Envelope bounds from Coulomb and oscillator tangents

(a) A particle in three dimensions has H = −∇² + V with V = −1/(r + 4) (ħ²/2m = 1). E(n, ℓ) is the level with n radial nodes and angular momentum ℓ. Enclose E(0, 2), E(1, 0) and E(2, 1).
(b) As in (a), with V = −2/(r + 4).
(c) As in (a), with V = −8/(r + 4).

Bounds are rounded outwards (lower ones down, upper ones up). Percentage gaps come from the rounded numbers as printed.

(a) Here V′ = 1/(r + 4)², and
  (r²V′)′ = 8r/(r + 4)³ ≥ 0
  (V′/r)′ = −(3r + 4)/(r²(r + 4)³) ≤ 0
So V is convex in −1/r and concave in r². It lies above each tangent A − Z/r, with levels A − Z²/(2n + 2ℓ + 2)², and below each tangent B + ω²r², with levels B + ω(4n + 2ℓ + 3).

E(0, 2). The best Coulomb contact solves r³V′ = 18, near r = 24.4. At r = 24, Z = r²V′ = 36/49 and A = V + rV′ = −1/196, so E ≥ −1/196 − (6/49)² = −193/9604 > −0.0201. For the oscillator r³V′ = 49/2 near 31.2. At r = 31, ω² = V′/(2r) = 1/75950 and B = V − rV′/2 = −101/2450, so E ≤ −101/2450 + 7√(1/75950) < −0.0158.

E(1, 0). The best Coulomb contact solves r³V′ = 8, near r = 13.5. At r = 13, Z = r²V′ = 169/289 and A = V + rV′ = −4/289, so E ≥ −4/289 − (169/1156)² > −0.0353. For the oscillator r³V′ = 49/2 near 31.2. At r = 31, ω² = V′/(2r) = 1/75950 and B = V − rV′/2 = −101/2450, so E ≤ −101/2450 + 7√(1/75950) < −0.0158.

E(2, 1). The best Coulomb contact solves r³V′ = 32, near r = 38.9. At r = 39, Z = r²V′ = 1521/1849 and A = V + rV′ = −4/1849, so E ≥ −4/1849 − (1521/14792)² > −0.0128. For the oscillator r³V′ = 169/2 near 92.0. At r = 92, ω² = V′/(2r) = 1/1695744 and B = V − rV′/2 = −71/4608, so E ≤ −71/4608 + 13√(1/1695744) < −0.0054.

The bounds, and their gap as a share of the state's kinetic energy, are
level | lower | upper | numerical (uncertified) | kinetic energy (uncertified) | gap
E(0, 2) | −0.0201 | −0.0158 | −0.01939 | 0.0143 | 30%
E(1, 0) | −0.0353 | −0.0158 | −0.02724 | 0.0165 | 118%
E(2, 1) | −0.0128 | −0.0054 | −0.01099 | 0.00848 | 87%

(b) Here V′ = 2/(r + 4)², and
  (r²V′)′ = 16r/(r + 4)³ ≥ 0
  (V′/r)′ = −2(3r + 4)/(r²(r + 4)³) ≤ 0
So V is convex in −1/r and concave in r².

E(0, 2). The best Coulomb contact solves r³V′ = 18, near r = 14.6. At r = 15, Z = r²V′ = 450/361 and A = V + rV′ = −8/361, so E ≥ −8/361 − (75/361)² > −0.0654. For the oscillator r³V′ = 49/2 near 18.2. At r = 18, ω² = V′/(2r) = 1/8712 and B = V − rV′/2 = −31/242, so E ≤ −31/242 + 7√(1/8712) = 7√2/132 − 31/242 < −0.0531.

E(1, 0). The best Coulomb contact solves r³V′ = 8, near r = 8.59. At r = 9, Z = r²V′ = 162/169 and A = V + rV′ = −8/169, so E ≥ −8/169 − (81/338)² > −0.1048. For the oscillator r³V′ = 49/2 near 18.2. At r = 18, ω² = V′/(2r) = 1/8712 and B = V − rV′/2 = −31/242, so E ≤ −31/242 + 7√(1/8712) = 7√2/132 − 31/242 < −0.0531.

E(2, 1). The best Coulomb contact solves r³V′ = 32, near r = 22.3. At r = 22, Z = r²V′ = 242/169 and A = V + rV′ = −2/169, so E ≥ −2/169 − (121/676)² > −0.0439. For the oscillator r³V′ = 169/2 near 49.4. At r = 49, ω² = V′/(2r) = 1/137641 and B = V − rV′/2 = −155/2809, so E ≤ −155/2809 + 13√(1/137641) = −396/19663 < −0.0201.

The bounds, and their gap as a share of the state's kinetic energy, are
level | lower | upper | numerical (uncertified) | kinetic energy (uncertified) | gap
E(0, 2) | −0.0654 | −0.0531 | −0.06250 | 0.0398 | 31%
E(1, 0) | −0.1048 | −0.0531 | −0.08057 | 0.0422 | 123%
E(2, 1) | −0.0439 | −0.0201 | −0.03651 | 0.0252 | 94%

(c) Here V′ = 8/(r + 4)², and
  (r²V′)′ = 64r/(r + 4)³ ≥ 0
  (V′/r)′ = −8(3r + 4)/(r²(r + 4)³) ≤ 0
So V is convex in −1/r and concave in r².

E(0, 2). The best Coulomb contact solves r³V′ = 18, near r = 6.14. At r = 6, Z = r²V′ = 72/25 and A = V + rV′ = −8/25, so E ≥ −8/25 − (12/25)² = −344/625 > −0.551. For the oscillator r³V′ = 49/2 near 7.32. At r = 7, ω² = V′/(2r) = 4/847 and B = V − rV′/2 = −116/121, so E ≤ −116/121 + 7√(4/847) = 2√7/11 − 116/121 < −0.477.

E(1, 0). The best Coulomb contact solves r³V′ = 8, near r = 4.00. At r = 4, Z = r²V′ = 2 and A = V + rV′ = −1/2, so E ≥ −1/2 − (1/2)² = −3/4 = −0.75. For the oscillator r³V′ = 49/2 near 7.32. At r = 7, ω² = V′/(2r) = 4/847 and B = V − rV′/2 = −116/121, so E ≤ −116/121 + 7√(4/847) = 2√7/11 − 116/121 < −0.477.

E(2, 1). The best Coulomb contact solves r³V′ = 32, near r = 8.59. At r = 9, Z = r²V′ = 648/169 and A = V + rV′ = −32/169, so E ≥ −32/169 − (81/169)² > −0.420. For the oscillator r³V′ = 169/2 near 16.4. At r = 16, ω² = V′/(2r) = 1/1600 and B = V − rV′/2 = −14/25, so E ≤ −14/25 + 13√(1/1600) = −47/200 = −0.235.

The bounds, and their gap as a share of the state's kinetic energy, are
level | lower | upper | numerical (uncertified) | kinetic energy (uncertified) | gap
E(0, 2) | −0.551 | −0.477 | −0.5238 | 0.228 | 32%
E(1, 0) | −0.750 | −0.477 | −0.5974 | 0.222 | 123%
E(2, 1) | −0.420 | −0.235 | −0.3380 | 0.176 | 105%